Moment hierarchy for the transverse-field Ising ferromagnet on the bond-decorated triakis triangular lattice, J = (−1, −1, −1), h = 3

Spins 1/2 with Pauli matrices X, Y, Z sit on the infinite triakis triangular lattice with an extra site on every bond. Its 2D cell has twelve sites (A, B1, B2, C1 to C3, D1 to D6), and C1(0,−1) is C1 shifted by (0,−1) cells. Each cell's 18 bonds form three symmetry classes:
class 1, J₁ = −1: A–C1, A–C1(0,−1), A–C2, A–C2(1,0), A–C3, A–C3(−1,1) (making a connected net)
class 2, J₂ = −1: A–D1, A–D2, A–D3, A–D4, A–D5, A–D6(−1,0) (making six-arm stars)
class 3, J₃ = −1: B1–D1, B1–D2(0,1), B1–D6, B2–D3, B2–D4(0,−1), B2–D5(−1,0) (making three-arm stars)
H = Σ J ZᵢZⱼ − h Σ Xᵢ counts each bond once, with h = 3. Bound the ground-state energy per site, e.

Bounds and proved ranges are rounded outwards (lower ends down, upper ends up), and a tiny safety margin can shift even round values. Gaps and percentages come from the printed numbers.

Let z₁, z₂, z₃ be the means of ⟨ZZ⟩ over each class and x(A), x(B), x(C), x(D) those of ⟨X⟩ over each letter's sites. Then e = −0.5 z₁ − 0.5 z₂ − 0.5 z₃ − 0.25 x(A) − 0.5 x(B) − 0.75 x(C) − 1.5 x(D). Squares give a first bound. Products are symmetrized, so that anticommuting strings cancel, and a string outside H is bounded by ±1.
Call A site 0 and C1, C2, C3, C1(0,−1), C2(1,0), C3(−1,1), D1, D2, D3, D4, D5, D6(−1,0) sites 1 to 12, with T₁ = Z₀Z₁+Z₀Z₂+Z₀Z₃+Z₀Z₄+Z₀Z₅+Z₀Z₆, T₂ = Z₀Z₇+Z₀Z₈+Z₀Z₉+Z₀Z₁₀+Z₀Z₁₁+Z₀Z₁₂ and T₃ = X₀. For V = −1.12 + 0.08 T₁ + T₃,
  0 ≤ V² = 1.2544 − 0.1792 T₁ − 2.24 T₃ + 0.0064 T₁² + 0.16 T₁T₃ + T₃².
On average T₁ = 6z₁, T₃ = x(A), T₁² ≤ 36, T₁T₃ = 0 and T₃² = 1, so −1.0752 z₁ − 2.24 x(A) ≥ −2.4848.
Call B1 site 0 and D1, D6, D2(0,1) sites 1 to 3, with T₁ = Z₀Z₁+Z₀Z₂+Z₀Z₃ and T₂ = X₀. For V = −1.12 + 0.17 T₁ + T₂,
  0 ≤ V² = 1.2544 − 0.3808 T₁ − 2.24 T₂ + 0.0289 T₁² + 0.34 T₁T₂ + T₂².
On average T₁ = 3z₃, T₂ = x(B), T₁² ≤ 9, T₁T₂ = 0 and T₂² = 1, so −1.1424 z₃ − 2.24 x(B) ≥ −2.5145.
Call C1 site 0 and A, A(0,1) sites 1 to 2, with T₁ = Z₀Z₁+Z₀Z₂ and T₂ = X₀. For V = −1.12 + 0.25 T₁ + T₂,
  0 ≤ V² = 1.2544 − 0.56 T₁ − 2.24 T₂ + 0.0625 T₁² + 0.5 T₁T₂ + T₂².
On average T₁ = 2z₁, T₂ = x(C), T₁² ≤ 4, T₁T₂ = 0 and T₂² = 1, so −1.12 z₁ − 2.24 x(C) ≥ −2.5044.
Call D1 site 0 and A, B1 sites 1 to 2, with T₁ = Z₀Z₁, T₂ = Z₀Z₂ and T₃ = X₀. For V = −1.12 + 0.34 T₁ + 0.16 T₂ + T₃,
  0 ≤ V² = 1.2544 − 0.7616 T₁ − 0.3584 T₂ − 2.24 T₃ + 0.1156 T₁² + 0.1088 T₁T₂ + 0.68 T₁T₃ + 0.0256 T₂² + 0.32 T₂T₃ + T₃².
On average T₁ = z₂, T₂ = z₃, T₃ = x(D), T₁² = 1, T₁T₂ ≤ 1, T₁T₃ = 0, T₂² = 1, T₂T₃ = 0 and T₃² = 1, so −0.7616 z₂ − 0.3584 z₃ − 2.24 x(D) ≥ −2.5044.
Multiplying by 0.1116, 0.2232, 0.3348 and 0.6565 and adding gives e ≥ −3.32116 + R, with the remainder R = −0.00504 z₁ − 0.00001 z₂ − 0.00973 z₃ − 0.00002 x(A) − 0.00004 x(B) − 0.00005 x(C) − 0.02944 x(D) (rounded away from zero). Since z₁ ≤ 1, z₂ ≤ 1, z₃ ≤ 1, x(A) ≤ 1, x(B) ≤ 1, x(C) ≤ 1 and x(D) ≤ 1, R ≥ −0.04433. So e ≥ −3.3655.

Any state bounds e from above. These repeat a unit along the given cell vectors, perhaps with commuting or disjoint gates on top, so that interval arithmetic can evaluate them on the infinite lattice.
optimized unit | repeated by | e ≤
twelve unentangled spins | (1,0) (0,1) | −3.0779
twelve spins with 18 commuting gates exp(−iθSᶻSᶻ), one a bond, in local axes | (1,0) (0,1) | −3.1271
one 16-site and two 4-site clusters | (1,0) (1,−2) | −3.1141
one 12-site cluster joined by one 4-site and one 3-site gate | (1,0) (0,1) | −3.1236

The matrix ⟨P†Q⟩ over any list of operators is positive semidefinite in every state. A ground state averaged over symmetries keeps its energy, so entries can be equated under translations and 12 point operations, and many vanish or coincide by spin symmetries and time reversal. Optimizing over the remaining entries, or moments, is a semidefinite program, whose dual certificate is verified in interval arithmetic. Lists are centred on A, B1, C1 and D1, with 1 included, and reach is the sum of an operator's sites' distances from the centre, in bonds. For example, with A, C1, D1, C2 as sites 0 to 3, the matrix's real part includes
P \ Q | Z₀ | Z₁ | Z₂ | Z₃ | iY₀
Z₀ | 1 | z₁ | z₂ | z₁ | x(A)
Z₁ | z₁ | 1 | ⟨Z₁Z₂⟩ | ⟨Z₁Z₃⟩ | 0
Z₂ | z₂ | ⟨Z₁Z₂⟩ | 1 | ⟨Z₂Z₃⟩ | 0
Z₃ | z₁ | ⟨Z₁Z₃⟩ | ⟨Z₂Z₃⟩ | 1 | 0
iY₀ | x(A) | 0 | 0 | 0 | 1

rung | operators added (how many at each centre) | moments | e ≥ | relative gap to −3.1271 | seconds
1 | X, Y, Z to reach 1 (39+12+9+9); H's own bond strings to reach 1 (12+3+2+2) | 65 | −3.2015 | 2.4% | <0.1
2 | X, Y, Z to reach 2 (75+21+75+48); H's own bond strings to reach 5 (102+39+46+28) | 611 | −3.1598 | 1.0% | 0.5
3 | other Pauli strings on bonds to reach 1 (96+24+16+16) | 1055 | −3.1479 | 0.67% | 1
4 | X, Y, Z to reach 5 (687+435+471+345) | 4426 | −3.1416 | 0.46% | 64

Starting from rung 3's −3.1479, each group of operators is either dropped or extended by one shell, and the extensions' gains were used to choose rung 4:
operators | e ≥ if dropped | next reach (how many) | moments | e ≥ if extended
X, Y, Z | −3.1800 | 3 (255+111+129+81) | 1919 | −3.1436
H's own bond strings | −3.1480 | 7 (144+66+150+102) | 1627 | −3.1479
other Pauli strings on bonds | −3.1598 | 3 (192+48+192+120) | 2691 | −3.1464
Dropping X, Y, Z costs most, 0.0321 or 154% of that rung's gap. Of the extensions that were run, that of X, Y, Z gains most, 0.0043 or 21% of that rung's gap.

Rung 4 raises the −3.3655 worked out above to −3.1416, with a separate certificate that isn't printed. So −3.1416 ≤ e ≤ −3.1271, which is 0.0492 to 0.0637 below the unentangled state's −3.0779. Quantum Monte Carlo on 768 sites at temperature 1/10 gives an uncertified −3.1366 ± 0.0008. Minimizing and maximizing a mean under rung 3 and e ≤ −3.1271 bounds it too.
symmetry-averaged mean | rung 4, uncertified | best trial state | proved range
z₁ | 0.313 | 0.329 | 0.112 to 0.546
z₂ | 0.258 | 0.244 | 0.101 to 0.431
z₃ | 0.205 | 0.203 | not run
x(A) | 0.701 | 0.672 | not run
x(B) | 0.940 | 0.939 | not run
x(C) | 0.918 | 0.909 | not run
x(D) | 0.947 | 0.947 | 0.872 to 0.986
ZZ on A–B1 (2 steps) | 0.153 | not run | −0.057 to 0.423
ZZ on A–A(1,0) (2 steps) | 0.363 | not run | −0.058 to 0.804
ZZ on A–D6 (3 steps) | 0.152 | not run | −0.043 to 0.389
ZZ on A–C1(−1,0) (3 steps) | 0.210 | not run | not run
ZZ on A–B1(1,−1) (4 steps) | 0.115 | not run | not run

At other values of h, rung 3 and a state with commuting gates, its repeating unit and angles chosen afresh for each row, give these bounds, beside some of the rung's uncertified means:
h | e ≥ | e ≤ | relative gap | x(A) | x(B) | x(C) | x(D) | ZZ on A–B1
0 | −1.5001 | −1.4999 | 0.013% | 0.00 | 0.00 | 0.00 | 0.00 | 1.00
1 | −1.7144 | −1.7132 | 0.070% | 0.11 | 0.38 | 0.45 | 0.47 | 0.92
2 | −2.3080 | −2.2997 | 0.36% | 0.34 | 0.77 | 0.74 | 0.80 | 0.55
4 | −4.0992 | −4.0935 | 0.14% | 0.89 | 0.97 | 0.98 | 0.98 | 0.04
5 | −5.0773 | −5.0749 | 0.047% | 0.94 | 0.98 | 0.99 | 0.99 | 0.02
7 | −7.0543 | −7.0535 | 0.011% | 0.97 | 0.99 | 0.99 | 0.99 | 0.01